Casimir bounds for Ni₁₁Cr₂ as a 13-site fragment of the honeycomb lattice

Sites 1, 3…11, 13 are Ni²⁺ (s = 1); sites 2, 12 are Cr³⁺ (s = 3/2). H = Σ J Sᵢ·Sⱼ over 13 bonds (model values, cm⁻¹):
J = 20 on 3–6, 4–5, 4–7, 5–8, 6–7, 6–9, 7–10, 8–11, 10–11
J = −4 on 1–2, 2–5, 11–12, 12–13
Bound E₀, the lowest of its 2,834,352 energies, by splitting H into solvable pieces.

Bounds, including those in the coupled state's steps, are rounded outwards (lower ones down, upper ones up). Gaps, the slack and its shares come from the printed numbers.

If H is a sum of pieces, E₀ is at least the sum of their lowest eigenvalues. S(A) sums the spins on the sites A, so S(A)² = Σ s(s+1) + 2Σ Sᵢ·Sⱼ. Two such spins of sizes a and b, coupled to c (written a ⊗ b → c), have S(A)·S(B) = [c(c+1) − a(a+1) − b(b+1)]/2. Images are under the 4 symmetries generated by (1 13)(2 12)(4 10)(5 11) and (3 9).

Minimizing each bond, E₀ ≥ −4×4×1×(3/2) − 9×20×1×(1 + 1) = −384. That would need S₆·S(3,7,9) = −3×2 = −6, below its minimum −4.

A star is a site with some of its neighbours. A linear program shares the couplings among stars:
  20 S₆·S(3,7,9) ≥ −20×1×(3 + 1) = −80
  20 S₄·S(5,7) ≥ −20×1×(2 + 1) = −60; likewise S₁₀·S(7,11)
  20 S₈·S(5,11) ≥ −20×1×(2 + 1) = −60
  −4 S₁·S₂ ≥ −4×1×(3/2) = −6; likewise S₁₂·S₁₃
  −4 S₂·S₅ ≥ −4×(3/2)×1 = −6; likewise S₁₁·S₁₂
So E₀ ≥ −80 − 2×60 − 60 − 2×6 − 2×6 = −284.

Any state's mean energy bounds E₀ from above. A collinear state with 4, 6, 8, 10 down satisfies every bond and gives −9×20 − 4×6 = −204. In a coupled state Sᵢ acts as gᵢS(A) (projection theorem), with g = 1 at first. Joining A to B adds the energy K times the product S(A)·S(B), where K = Σ J gᵢgⱼ over the bonds between them:
  Align S(1,2,12,13) to 5: g = 1/5 for s = 1 and 3/10 for s = 3/2, inner bonds −2×4×1.5 = −12.
  Align S(3,7,9) to 3: g = 1/3.
  Align S(4,8) to 2: g = 1/2.
  S(3,7,9) with S₆, 3 ⊗ 1 → 2: product (6 − 12 − 2)/2 = −4, K = 3×20×(1/3) = 20, energy −80; g scales by (12 − 4)/6 = 4/3 and −1/3.
  S(3,6,7,9) with S₁₁, 2 ⊗ 1 → 3: product (12 − 6 − 2)/2 = 2, K = 0, energy 0; g scales by (6 + 2)/12 = 2/3 and 1/3.
  S(3,6,7,9,11) with S₁₀, 3 ⊗ 1 → 2: product (6 − 12 − 2)/2 = −4, K = 20×(8/27) + 20×(1/3) = 340/27, energy −1360/27; g scales by (12 − 4)/6 = 4/3 and −1/3.
  S(3,6,7,9,10,11) with S₅, 2 ⊗ 1 → 3: product (12 − 6 − 2)/2 = 2, K = 0, energy 0; g scales by (6 + 2)/12 = 2/3 and 1/3.
  S(3,5,6,7,9,10,11) with S(4,8), 3 ⊗ 2 → 1: product (2 − 12 − 6)/2 = −8, K = 2×20×(1/3)×(1/2) + 20×(64/243)×(1/2) + 20×(8/27)×(1/2) = 2980/243, energy < −98.106; g scales by (12 − 8)/2 = 2 and −1.
  S(1,2,12,13) with S(3…11), 5 ⊗ 1 → 6: product (42 − 30 − 2)/2 = 5, K = −4×(3/10)×(2/3) − 4×(3/10)×(16/27) = −68/45, energy −68/9.
So E₀ ≤ −12 − 80 − 1360/27 − 98.106 − 68/9 < −248.03, with S = 6.

method | certified E₀ | relative gap to −262.26
13 bonds | ≥ −384.00 | 46%
+ 21 stars | ≥ −284.00 | 8.3%
+ mixtures of S(A)², S(B)², S(A)·S(B) on pairs, ≤ 6 connected sites, stars or bicliques (0.3 s) | ≥ −284.00 | 8.3%
SDP, ⟨O†O⟩ ≥ 0 for O linear in the spins (39 moments, <0.1 s) | ≥ −403.82 | 54%
SDP, O quadratic (1263 moments, 2 s) | ≥ −264.53 | 0.87%
collinear | ≤ −204.00 | 22%
coupled | ≤ −248.03 | 5.4%
matrix-product state (80 multiplets kept, S = 6, 2 s) | ≤ −262.26 | 0

Uncertified ⟨Sᵢ·Sⱼ⟩, averaged over images, in the matrix-product state (coupled state in brackets): 1.49 (1.50) on 1–2, 1.04 (0.94) on 2–5, −1.41 (−1.33) on 3–6, −1.41 (−1.33) on 4–5, −1.32 (−1.12) on 4–7, −1.39 (−1.26) on 5–8, −1.03 (−1.33) on 6–7. The last split's slack, −262.26 + 284 = 21.74, divides among its pieces by how far their means in that state (from unrounded correlations) exceed their minima:
piece | mean | minimum | share with images
20 S₄·S(5,7) | −54.62 | −60 | 49%
20 S₈·S(5,11) | −55.7 | −60 | 20%
−4 S₂·S₅ | −4.2 | −6 | 17%
20 S₆·S(3,7,9) | −77.0 | −80 | 14%
−4 S₁·S₂ | −5.97 | −6 | <0.5%